Frustrated array of π junctions at offset charge 1/2 on the Shastry–Sutherland lattice: moment bootstrap

On the infinite Shastry–Sutherland lattice (a square lattice with orthogonal diagonals in every second square), each site has a phase θ and an integer charge n = −i∂/∂θ. A site has 4 square bonds and 1 diagonal bond. With ν = n − 1/2 and θ_ij = θ_i − θ_j,
H = ½ Σ ν_i² + (1/8) Σ_square cos θ_ij + (1/16) Σ_diagonal cos θ_ij.
Bound the ground-state energy per site, e.

Bounds and proved ranges are rounded outwards (lower ends down, upper ends up). Gaps come from the rounded bounds.

A first lower bound is an uncertainty relation. Let C + iS = −(1/8) Σ_square exp i(θ − θ_j) − (1/16) exp i(θ − θ_diagonal) around a site, so that C² + S² ≤ 81/256. For A = ν − i(2/3)S, A†A ≥ 0 reads ν² ≥ (2/3)C − (4/9)S². A site's energy is at least ½ν² − ½C ≥ (2/9)C² − (1/6)C − 9/128, so e ≥ −13/128. Using instead ν² ≥ 1/4 and C ≤ 9/16 gives −5/32.

Trial states give the upper bounds 0.0575 from a mean-field product with ⟨n⟩ = 0.50 and |⟨exp iθ⟩| = 0.61; 0.0536 from a product of clusters of 4 sites.

The bootstrap works with the moments of a large periodic lattice's ground state, which stays a ground state when averaged over the space group, complex conjugation, the global phase and (θ, ν) → (−θ, −ν). Let 1 be a neighbour of site 0 across a square bond and 2 be a neighbour across a diagonal bond, with a prime for another such neighbour, and average over the choices. Products are Weyl-ordered. Then
e = ½⟨ν²⟩ + ¼⟨cos(θ₀ − θ₁)⟩ + (1/32)⟨cos(θ₀ − θ₂)⟩.
Minimizing this under constraints that the ground state obeys gives a lower bound. For any operators O, the matrix ⟨O†O′⟩ is positive (positivity), and ⟨[H, O]⟩ = 0 (stationarity). As no O can lower the energy, the matrix G(O, O′) = ½⟨O†[H, O′] + O′†[H, O]⟩ is positive too (stability). For example,
⟨[H, ν₀ exp i(θ₀ − θ₁)]⟩ = 1/16 + (3/16)⟨cos(θ₁ − θ₁′)⟩ + (1/32)⟨cos(θ₁ − θ₂)⟩ − ⟨ν₀ν₁ cos(θ₀ − θ₁)⟩ + ⟨ν₀² cos(θ₀ − θ₁)⟩ − (1/16)⟨cos(2θ₀ − 2θ₁)⟩ − (3/16)⟨cos(2θ₀ − θ₁ − θ₁′)⟩ − (1/32)⟨cos(2θ₀ − θ₁ − θ₂)⟩ = 0
⟨[H, ν₀ exp i(θ₀ − θ₂)]⟩ = 1/32 + ¼⟨cos(θ₁ − θ₂)⟩ − ⟨ν₀ν₂ cos(θ₀ − θ₂)⟩ + ⟨ν₀² cos(θ₀ − θ₂)⟩ − (1/32)⟨cos(2θ₀ − 2θ₂)⟩ − ¼⟨cos(2θ₀ − θ₁ − θ₂)⟩ = 0
G(ν, ν) = −¼⟨cos(θ₀ − θ₁)⟩ − (1/32)⟨cos(θ₀ − θ₂)⟩
G(exp(iθ), exp(iθ)) = 1/2
G(ν exp(iθ), ν exp(iθ)) = 1/8 + (3/2)⟨ν²⟩ − ¼⟨cos(θ₀ − θ₁)⟩ − (1/32)⟨cos(θ₀ − θ₂)⟩
G(exp(iθ), ν exp(iθ)) = 1/4 + ⟨ν²⟩

The first rung is positivity for the operators 1, ν₀, and ν_j and exp ±iθ_0j for the 5 neighbours j of site 0. Later rungs add stationarity and stability, which grow with the moments in use, and these groups of operators (not counting any that the first rung has):
phases (17 operators): exp iθ within two steps
far (45 operators): ν and exp iθ_ij on bonds with an end within one step
two-step (42 operators): exp iθ_ik for two-step paths ijk that contain site 0
doubles (70 operators): exp 2iθ_ij on bonds at site 0, and exp ±i(θ_ji + θ_jk) for paths ijk that contain site 0
kicks (32 operators): exp iθ_i times 1, ν_i, ν_j or exp iθ_ij on the same bonds
currents (20 operators): ν_i exp ±iθ_ij there
integers: ⟨O†N(N − 1)O′⟩ is positive for phase factors O, as N = n₀ or n₀ + n_j is a whole number
Each dual certificate is checked in interval arithmetic. Its residual is controlled by a priori bounds from ⟨ν²⟩ ≤ 0.82, which holds because e is at most the energy of n = 0.

Each row keeps the earlier constraints. Where there was a choice, the first column shows the gap that each candidate would leave, and the best was taken. Gaps to 0.0536 are relative to the best trial state's gain over the state n = 0, which is 1/8 − 0.0536 = 0.0714.
gap if added | added | moments | largest matrix | e ≥ | gap | seconds (other candidates excluded)
– | first rung | 21 | 17 | −0.0454 | 139% | 0.01
phases 139%, far 134%, two-step 124%, doubles 116%, kicks 109%, currents 109%, integers 86%, stationarity 139%, stability 139% | integers | 124 | 17 | −0.0076 | 86% | 0.04
phases 86%, far 81%, two-step 75%, doubles 64%, kicks 40%, currents 40%, stationarity 85%, stability 86% | kicks | 164 | 32 | 0.0248 | 40% | 0.09
phases 34%, far 40%, two-step 40%, doubles 40%, currents 33%, stationarity 38%, stability 39% | currents | 174 | 37 | 0.0301 | 33% | 0.1
phases 25%, far 28%, two-step 24%, doubles 30%, stationarity 33%, stability 32% | two-step | 695 | 79 | 0.0363 | 24% | 0.8
phases 24%, far 24%, doubles 23%, stationarity 24%, stability 24% | doubles | 1423 | 149 | 0.0371 | 23% | 3
phases 23%, far 23%, stationarity 23%, stability 23% | far | 1800 | 188 | 0.0374 | 23% | 5
phases 23%, stationarity 22%, stability 22% | stationarity | 1800 | 188 | 0.0380 | 22% | 5
phases 22%, stability 22% | stability | 2883 | 188 | 0.0381 | 22% | 28
– | phases | 2922 | 188 | 0.0381 | 22% | 29
The last rung has 194 stationarity equations. Its gap is 99% without integers, 25% without currents, 23% without two-step, 23% without doubles, 23% without far and still 22% without any one of stationarity, stability, kicks or phases.

Some optimal moments of the first and last rungs follow. They are uncertified, and quantities at an optimum use their unrounded values. Extremizing a moment on the last rung, with the energy held below the best trial state's, proves a range for it. A dash marks a first-rung moment that isn't in e, or a range that wasn't calculated.
moment | first rung | last rung | proved range
⟨ν²⟩ | 0.071 | 0.271 | 0.255 to 0.320
⟨cos(θ₀ − θ₁)⟩ | −0.35 | −0.43 | −0.48 to −0.29
⟨cos(θ₀ − θ₂)⟩ | 0.21 | 0.35 | −0.11 to 0.47
⟨ν₀ν₁⟩ | – | −0.051 | –
⟨cos(2θ₀ − 2θ₁)⟩ | – | 0.015 | –
At the last optimum, G(exp(iθ), ν exp(iθ))² ≤ G(exp(iθ), exp(iθ)) G(ν exp(iθ), ν exp(iθ)) reads 0.521² ≤ 0.500 × 0.630. In all, 0.0381 ≤ e ≤ 0.0536.

With integers, kicks, currents, two-step and doubles added, at other Josephson couplings:
factor | e ≥ | trial state's e | ⟨ν²⟩
1/4 | 0.1053 | 0.1098 | 0.249 to 0.268
1/2 | 0.0841 | 0.0927 | 0.249 to 0.294
2 | −0.073 | −0.042 | 0.25 to 0.50
4 | −0.333 | −0.293 | 0.30 to 0.73